Charge transfer with five strictly correlated electrons on 5 sites of a square lattice

A finite lattice model has five electrons, at most two per site. The sites are A (1,0), B (0,1), C (4,0), D (5,0), E (6,0):

    A     C D E
  B

The Coulomb pair energy 60/r is rounded to w = 60, 42, 30, 20, 15, 15, 12, 12, 10 at squared distances r² = 1, 2, 4, 9, 16, 17, 25, 26, 37. A pair on one site has w = 180. For 0 ≤ x ≤ 1 the mean occupations are ρ = A 0.9, B 0.2 + x, C 2 − x, D 1.3, E 0.6. A plan is a mixture of configurations (lists of occupied sites) with these means, and V(x) is the least mean repulsion of any plan.

The pair energies are
    A   B   C   D   E
A 180  42  20  15  12
B     180  15  12  10
C         180  60  30
D             180  60
E                 180

Lower bounds. For a potential u on the sites, let c be the least of repulsion minus summed u over the 51 configurations. Averaging over a plan gives V(x) ≥ c + Σ u_i ρ_i(x), a line of slope u_B − u_C. Each u below is optimal at the stated x, and a configuration that attains c is in brackets.
1. At x = 0, u = (16, 0, 239, 231, 48) has c = 439 − 725 = −286 (ABCCD) and Σuρ = 821.5 − 239x, so V ≥ 535.5 − 239x.
2. At x = 1, u = (10, 137, 161, 155, 0) has c = 413 − 600 = −187 (ABBCD) and Σuρ = 559.9 − 24x, so V ≥ 372.9 − 24x.
3. Lines 1 and 2 cross at x ≈ 0.76, where u = (15, 0, 211, 203, 48) has c = 439 − 640 = −201 (ABCCD) and Σuρ = 728.2 − 211x, so V ≥ 527.2 − 211x.
4. Lines 1 and 3 cross at x ≈ 0.30, where u = (15, 0, 238, 230, 48) has c = 439 − 721 = −282 (ABCCD) and Σuρ = 817.3 − 238x, so V ≥ 535.3 − 238x.
5. Lines 2 and 3 cross at x ≈ 0.83, where u = (0, 125, 196, 188, 33) has c = 439 − 705 = −266 (ABCCD) and Σuρ = 681.2 − 71x, so V ≥ 415.2 − 71x.

Upper bounds. At both ends, and wherever the highest line changes, a plan attains it:
x = 0: 0.6 ACCDE + 0.2 ACCDD + 0.1 ABCCD + 0.1 BCCDD costs 0.6·487 + 0.2·670 + 0.1·439 + 0.1·654 = 535.5.
Lines 1 and 4, x = 0.2: 0.6 ACCDE + 0.2 ABCDD + 0.1 ABCCD + 0.1 BCCDD costs 0.6·487 + 0.2·431 + 0.1·439 + 0.1·654 = 487.7.
Lines 4 and 3, x = 8.1/27 = 0.3: 0.5 ACCDE + 0.3 ABCDD + 0.1 ABCCD + 0.1 BCCDE costs 0.5·487 + 0.3·431 + 0.1·439 + 0.1·472 = 463.9.
Lines 3 and 5, x = 112/140 = 0.8: 0.5 ABCDE + 0.3 ABCDD + 0.1 ABCCD + 0.1 BCCDE costs 0.5·276 + 0.3·431 + 0.1·439 + 0.1·472 = 358.4.
Lines 5 and 2, x = 42.3/47 = 0.9: 0.6 ABCDE + 0.3 ABCDD + 0.1 BBCCD costs 0.6·276 + 0.3·431 + 0.1·564 = 351.3.
x = 1: 0.6 ABCDE + 0.2 ABCDD + 0.1 ABBCD + 0.1 BBCDD costs 0.6·276 + 0.2·431 + 0.1·413 + 0.1·558 = 348.9.
Mixing neighbouring plans attains it in between, so V is exact throughout. Its greatest sag below its end-to-end chord is 27.82, and relative to that the largest gap was 46% with 2 lines and 13% with 3 or 4.

At a kink two potentials are optimal, so their difference stops a combination of counts n from fluctuating:
x | slope | in every optimal plan
0.2 | −239 → −238 | n(BE) = 1
0.3 | −238 → −211 | n(CD) = 3
0.8 | −211 → −71 | n(B) = 1
0.9 | −71 → −24 | 45n(B) + 43n(A) − 2n(C) = 86, and also n(AB) = 2
For any bias b between −211 and −71, V(x) − bx is least at x = 0.8.